Choosing moments to bound the energy of a C₂₄H₁₈ hydrocarbon with four hexagons in the Hubbard model

The molecule is C₂₄H₁₈, with the SMILES C(=Cc1cccc2ccc(-c3ccccc3)cc12)c1ccccc1. Its 24 carbons, numbered in that order, have one π orbital each, and the 27 bonds are 1–2–…–16, 17–18, 19–20–21–22–23–24, 1–19, 3–18, 7–18, 10–17, 11–16 and 19–24. The Hamiltonian is H = −t Σ hᵢⱼ + U Σ nᵢ↑nᵢ↓, where hᵢⱼ = Σσ (c†ᵢσ cⱼσ + h.c.) hops along a bond. Here t = 1 and U = 4, so energies are in units of t.

E₀ is the lowest energy of this finite lattice model with 24 π electrons. Which of 11 families of constraints raise a lower bound on it most cheaply?

Bounds are rounded outwards (lower ones down, upper ones up). Unless stated otherwise, gaps and percentages come from the printed numbers.

The Hückel levels are ±2.425, ±2.177, ±2.103, ±1.732, ±1.542, ±1.295, ±1.187, ±1 (twice), ±0.881, ±0.745 and ±0.401, so 24 free electrons close a shell below a gap of 0.802, at a total of −32.98. With the interaction, the best determinant found, which breaks spin symmetry with |n↑ − n↓| up to 0.78, gives E₀ ≤ −12.505, and a matrix-product state of bond dimension 200 gives E₀ ≤ −15.426. Their difference, 2.921, serves as the correlation energy.

A ground state makes the matrix ⟨A†B⟩ positive semidefinite for A, B in any list of operators, and has ⟨A†(Σnᵢ − 24)⟩ = 0, so the least ⟨H⟩ under these conditions is a lower bound. The first list has 1, cᵢσ, nᵢ, nᵢ↑nᵢ↓, cᵢ↑cᵢ↓, the spins Sᵢ and their adjoints. Averaging over spin rotations, particle–hole conjugation and the four permutations of the atoms that preserve H leaves 906 unknown moments, and the bound is −32.978, which up to rounding is no better than dropping the interaction. No state has the optimal moments found. They make atom 19 empty, single and double with probabilities p₀ = 0.000, p₁ = 1.000 and p₂ = 0.000, for which Cauchy–Schwarz limits √(⟨h₁,₁₉⟩² + ⟨h₁₉,₂₀⟩² + ⟨h₁₉,₂₄⟩²) to √(8p₁)(√p₀ + √p₂) = 0.00, yet they have √(0.873² + 1.198² + 1.198²) = 1.91.

At atom 3 the equations of motion are
  [c₃↑, H] = −c₂↑ − c₄↑ − c₁₈↑ + 4n₃↓c₃↑,
  [n₃↓c₃↑, H] = 4n₃↓c₃↑ − (n₃↓c₂↑ − S⁻₃c₂↓ + c†₂↓c₃↑c₃↓) − (n₃↓c₄↑ − S⁻₃c₄↓ + c†₄↓c₃↑c₃↓) − (n₃↓c₁₈↑ − S⁻₃c₁₈↓ + c†₁₈↓c₃↑c₃↓).
They suggest some of these 11 candidates, each taken together with adjoints, spin-rotated images and i ↔ j:
- Hubbard operators: nᵢ↓cᵢ↑ on the 24 atoms
- bond hops: c†ᵢσ cⱼσ′ on the 27 bonds
- bond pairs: cᵢσ cⱼσ′ on the 27 bonds
- spin-dressed electrons: Sᶻᵢcⱼ↑ + S⁻ᵢcⱼ↓ on the 27 bonds
- charge-dressed electrons: nᵢcⱼ↑ on the 27 bonds
- exchange operators: Sᵢ·Sⱼ on the 27 bonds
- spin twists: Sᵢ×Sⱼ on the 27 bonds
- distant spin dressings: Sᶻᵢcₖ↑ + S⁻ᵢcₖ↓ on the 36 pairs i, k two bonds apart
- distant pairs: cᵢσ cₖσ′ on the 36 pairs i, k two bonds apart
- two-site density matrices: ρ ⪰ 0 on the 27 bonds
- three-site density matrices: ρ ⪰ 0 on the 36 connected triples

Each round tries every candidate left. The table gives the share of the remaining gap that it closes, and in brackets the moments that it adds. Of those that close at least 2% and a third of the round's largest share, the best per added moment is kept. A row ends when its family is kept, and too large means over 3500 moments. We stop after five rounds. Figures for sets whose bounds aren't printed use unrounded values.

candidate | round 1 | round 2 | round 3 | round 4 | round 5
Hubbard operators | 87% (286) | 81% (265)
bond hops | 81% (1248) | 72% (1248) | 0% (1248) | too large | too large
bond pairs | 48% (444) | 31% (444) | 0% (444) | 0% (414) | 0% (414)
spin-dressed electrons | 0% (823) | 38% (802) | 50% (1192)
charge-dressed electrons | 61% (823) | 42% (802) | 20% (1192) | too large | too large
exchange operators | 0% (612) | 0% (612) | 0% (612) | 0% (612) | 0% (582)
spin twists | 0% (222) | 21% (222) | 0% (222) | 13% (222)
distant spin dressings | 0% (1274) | 17% (1274) | 21% (1794) | too large | too large
distant pairs | 0% (1410) | 8% (1410) | 0% (1354) | too large | too large
two-site density matrices | 33% (21)
three-site density matrices | 72% (1049) | 58% (1028) | 16% (972) | 19% (830) | 7% (800)

round | added | moments | largest block | seconds for the kept set | E₀ ≥ | gap/correlation energy
1 | two-site density matrices | 927 | 21 | 1.1 | −27.219 | 404%
2 | Hubbard operators | 1192 | 40 | 1.5 | −17.720 | 79%
3 | spin-dressed electrons | 2384 | 82 | 6.6 | −16.570 | 39%
4 | spin twists | 2606 | 82 | 7.2 | −16.419 | 34%
5 | three-site density matrices | 3406 | 82 | 19 | −16.351 | 32%

The spin-dressed electrons work together with the two-site density matrices: they raise the bound by under 0.001 in round 1, but by 4.456 in round 2. Once the Hubbard operators are in, the gain from bond hops falls from 8.528 to under 0.001. Leaving one family out of the final set multiplies its gap by 1.00 (two-site density matrices), 2.7 (Hubbard operators), 2.1 (spin-dressed electrons), 1.00 (spin twists) and 1.07 (three-site density matrices).

Here are some uncertified moments of the optima found, beside the symmetry-averaged trial state's. Spin correlations are left out where the energy needn't fix them yet.

moment | round 1 | round 2 | round 5 | trial state
⟨n₁↑n₁↓⟩ | 0.052 | 0.085 | 0.099 | 0.100
⟨n₂↑n₂↓⟩ | 0.052 | 0.086 | 0.100 | 0.102
⟨n₃↑n₃↓⟩ | 0.049 | 0.108 | 0.123 | 0.128
⟨n₄↑n₄↓⟩ | 0.058 | 0.088 | 0.102 | 0.110
⟨n₅↑n₅↓⟩ | 0.058 | 0.095 | 0.105 | 0.111
⟨n₆↑n₆↓⟩ | 0.058 | 0.087 | 0.102 | 0.109
⟨n₇↑n₇↓⟩ | 0.049 | 0.111 | 0.125 | 0.135
⟨h₁₂⟩ | 1.222 | 1.102 | 1.188 | 1.253
⟨h₁,₁₉⟩ | 1.144 | 0.891 | 0.797 | 0.666
⟨h₂₃⟩ | 1.184 | 0.914 | 0.824 | 0.692
⟨h₃₄⟩ | 1.177 | 0.965 | 1.012 | 1.067
⟨h₃,₁₈⟩ | 0.988 | 0.844 | 0.841 | 0.835
⟨h₄₅⟩ | 1.284 | 1.068 | 1.032 | 0.973
⟨h₅₆⟩ | 1.284 | 1.075 | 1.088 | 1.130
⟨S₁·S₂⟩ | – | – | −0.434 | −0.480
⟨S₁·S₁₉⟩ | – | – | −0.203 | −0.134
⟨S₂·S₃⟩ | – | – | −0.215 | −0.145
⟨S₃·S₄⟩ | – | – | −0.304 | −0.327
⟨S₃·S₁₈⟩ | – | – | −0.201 | −0.189
⟨S₄·S₅⟩ | – | – | −0.322 | −0.281

With the multipliers checked in interval arithmetic, the families kept give −16.351 ≤ E₀ ≤ −15.426. For other values of U, here is the bracket with the first list and Hubbard operators. Adding the bond pairs, spin twists or two-site density matrices closes under 0.5% of it in each case.

U | 1 | 2 | 8 | 16
E₀ ≤ | −27.367 | −22.558 | −8.659 | −4.489
E₀ ≥ | −27.655 | −23.519 | −11.427 | −6.410